A wire network of nine cells at flux 3/8 per square

· 1 2 2 3
4 1 5 5 6
7 7 8 · ·
7 9 · · ·

Equal digits mark the unit squares of one cell, and thin wires follow the cells' outlines. With f = 3/8 flux quanta per square, bound the lowest eigenvalue λ of (−i d/ds − a)², where a is the vector potential along a wire and junctions are Kirchhoff. In a superconductor, λ sets the Little–Parks shift of Tc.

Bounds are rounded outwards (lower ones down, upper ones up). Percentages come from the printed bounds.

From the picture's lower left corner, the junctions are at A(2, 4), B(4, 4), C(1, 3), D(2, 3), E(4, 3), F(5, 3), G(0, 2), H(1, 2), I(2, 2), J(3, 2), K(4, 2), L(2, 1), M(1, 0). A ring of length P whose flux is δ from an integer costs at least (2πδ/P)². Share out each wire's kinetic energy among rings:

cells enclosed | wires | P | flux | level | share | share×level ≥
3 | BE BF EF | 4 | 3/8 | 9π²/256 | 1/5 | 0.0693
4 | CG CH GH | 4 | 3/8 | 9π²/256 | 1/5 | 0.0693
6 | EF EK FK | 4 | 3/8 | 9π²/256 | 1/5 | 0.0693
8 | IJ IL JL | 4 | 3/8 | 9π²/256 | 1/5 | 0.0693
9 | LM LM′ | 4 | 3/8 | 9π²/256 | 3/10 | 0.1040
1, 2 | AB AC BE CH DE DI HI | 10 | 3/2 | π²/100 | 3/10 | 0.0296
1, 5 | AC AD CH DE EK HI IJ JK | 10 | 3/2 | π²/100 | 3/10 | 0.0296
2, 5 | AB AD BE DI EK IJ JK | 8 | 3/2 | π²/64 | 1/5 | 0.0308
7, 9 | GH GM HI IL LM | 8 | 3/2 | π²/64 | 2/5 | 0.0616
2, 3, 6 | AB AD BF DE EK FK | 10 | 3/2 | π²/100 | 1/10 | 0.0098
5, 6, 8 | DE DI EF FK IL JK JL | 10 | 3/2 | π²/100 | 1/10 | 0.0098
1, 4, 7, 9 | AC AD CG DI GM IL LM | 12 | 21/8 | π²/256 | 1/5 | 0.0077
1, 2, 3, 4, 5, 7, 8 | AB AC BF CG EF EK GM JK JL LM′ | 18 | 9/2 | π²/324 | 1/10 | 0.0030
1, 2, 4, 5, 7, 8, 9 | AB AC BE CG EK GM JK JL LM | 16 | 9/2 | π²/256 | 1/10 | 0.0038

No wire's shares may exceed 1 in all, and each wire collects share×level from every ring through it. The phase θ is for later.

wire | cells beside it | ℓ | θ = 2πf∫x dy | share used | cost per probability
AB | 2 | 2 | 0 | 4/5 | 0.0296 + 0.0308 + 0.0098 + 0.0030 + 0.0038 = 0.0770
AC | 1 | 2 | −3π/4 | 1 | 0.0296 + 0.0296 + 0.0077 + 0.0030 + 0.0038 = 0.0737
AD | 1, 2 | 1 | −3π/2 | 4/5 | 0.0296 + 0.0308 + 0.0098 + 0.0077 = 0.0779
BE | 2, 3 | 1 | −3π | 4/5 | 0.0693 + 0.0296 + 0.0308 + 0.0038 = 0.1335
BF | 3 | 2 | −15π/4 | 2/5 | 0.0693 + 0.0098 + 0.0030 = 0.0821
CG | 4 | 2 | 0 | 3/5 | 0.0693 + 0.0077 + 0.0030 + 0.0038 = 0.0838
CH | 1, 4 | 1 | −3π/4 | 4/5 | 0.0693 + 0.0296 + 0.0296 = 0.1285
DE | 2, 5 | 2 | 0 | 4/5 | 0.0296 + 0.0296 + 0.0098 + 0.0098 = 0.0788
DI | 1, 5 | 1 | −3π/2 | 4/5 | 0.0296 + 0.0308 + 0.0098 + 0.0077 = 0.0779
EF | 3, 6 | 1 | 0 | 3/5 | 0.0693 + 0.0693 + 0.0098 + 0.0030 = 0.1514
EK | 5, 6 | 1 | −3π | 1 | 0.0693 + 0.0296 + 0.0308 + 0.0098 + 0.0030 + 0.0038 = 0.1463
FK | 6 | 2 | −15π/4 | 2/5 | 0.0693 + 0.0098 + 0.0098 = 0.0889
GH | 4, 7 | 1 | 0 | 3/5 | 0.0693 + 0.0616 = 0.1309
GM | 7 | 3 | 0 | 4/5 | 0.0616 + 0.0077 + 0.0030 + 0.0038 = 0.0761
HI | 1, 7 | 1 | 0 | 1 | 0.0296 + 0.0296 + 0.0616 = 0.1208
IJ | 5, 8 | 1 | 0 | 7/10 | 0.0693 + 0.0296 + 0.0308 = 0.1297
IL | 7, 8 | 1 | −3π/2 | 9/10 | 0.0693 + 0.0616 + 0.0098 + 0.0077 = 0.1484
JK | 5 | 1 | 0 | 4/5 | 0.0296 + 0.0308 + 0.0098 + 0.0030 + 0.0038 = 0.0770
JL | 8 | 2 | −9π/4 | 1/2 | 0.0693 + 0.0098 + 0.0030 + 0.0038 = 0.0859
LM | 9 | 2 | −3π/2 | 1 | 0.1040 + 0.0616 + 0.0077 + 0.0038 = 0.1771
LM′ | 7, 9 | 2 | −3π/4 | 2/5 | 0.1040 + 0.0030 = 0.1070

The cheapest wire bounds the whole, so λ ≥ 0.0737, set by AC. From above, London's trial state has constant modulus. If its phase winds (1, 1, 0, 0, 1, 0, 1, 0, 0) times around the cells, its loop currents 2πj obey Kirchhoff's equations, with lengths as resistances and winding − flux as the source:

6j₁ − j₂ − j₄ − j₅ − j₇ = 1 − 3/4
−j₁ + 6j₂ − j₃ − 2j₅ = 1 − 3/4
−j₂ + 4j₃ − j₆ = −3/8
−j₁ + 4j₄ − j₇ = −3/8
−j₁ − 2j₂ + 6j₅ − j₆ − j₈ = 1 − 3/4
−j₃ − j₅ + 4j₆ = −3/8
−j₁ − j₄ + 8j₇ − j₈ − 2j₉ = 1 − 9/8
−j₅ − j₇ + 4j₈ = −3/8
−2j₇ + 4j₉ = −3/8

Thus j ≈ (0.0201, 0.0318, −0.1153, −0.1068, 0.0181, −0.1181, −0.0724, −0.1073, −0.1299), and Σj×(right side) ≈ 0.24308. Times 4π², over the total length 32, this gives λ ≤ 0.2999. The windings (1, 1, 0, 0, 1, 0, 2, 0, 0) give the next-lowest value, 0.3220.

Solving on each wire gives an exact count. The levels below k² number Σ⌊kℓ/π⌋ plus the negative pivots of the Hermitian matrix with diagonal Σ cot kℓ and off-diagonals −Σexp(iθ)/sin kℓ.

Here every kℓ is below π, so only the pivots count.

k | pivots, A to M | count
0.4742 | 3.38, 2.94, 2.87, 2.69, 4.14, 2.01, 2.18, 2.66, 2.77, 2.88, 1.92, 1.25, 0.00091 | 0
0.4743 | 3.38, 2.93, 2.87, 2.69, 4.14, 2.01, 2.18, 2.66, 2.77, 2.88, 1.92, 1.24, −0.010 | 1

The count gives 0.224865 ≤ λ ≤ 0.224961. The rings reach 33% of that upper bound, and London's exceeds it by 33%.

The three methods at this and other fields:

flux f | rings' bound, best shares | λ | London's bound | windings
1/20 | 0.0187 | 0.0351 to 0.0352 | 0.0360 | (0, 0, 0, 0, 0, 0, 0, 0, 0)
1/10 | 0.0505 | 0.111 to 0.112 | 0.140 | (0, 0, 0, 0, 0, 0, 1, 0, 0)
1/5 | 0.0645 | 0.137 to 0.138 | 0.192 | (0, 0, 0, 0, 1, 0, 1, 0, 0)
3/10 | 0.0797 | 0.184 to 0.185 | 0.260 | (1, 1, 0, 0, 1, 0, 1, 0, 0)
3/8 | 0.0752 | 0.224865 to 0.224961 | 0.300 | (1, 1, 0, 0, 1, 0, 1, 0, 0)
2/5 | 0.0556 | 0.224 to 0.225 | 0.321 | (1, 1, 0, 0, 1, 0, 2, 0, 0)
1/2 | 0.0931 | 0.208 to 0.209 | 0.365 | (1, 1, 0, 0, 1, 1, 2, 0, 0)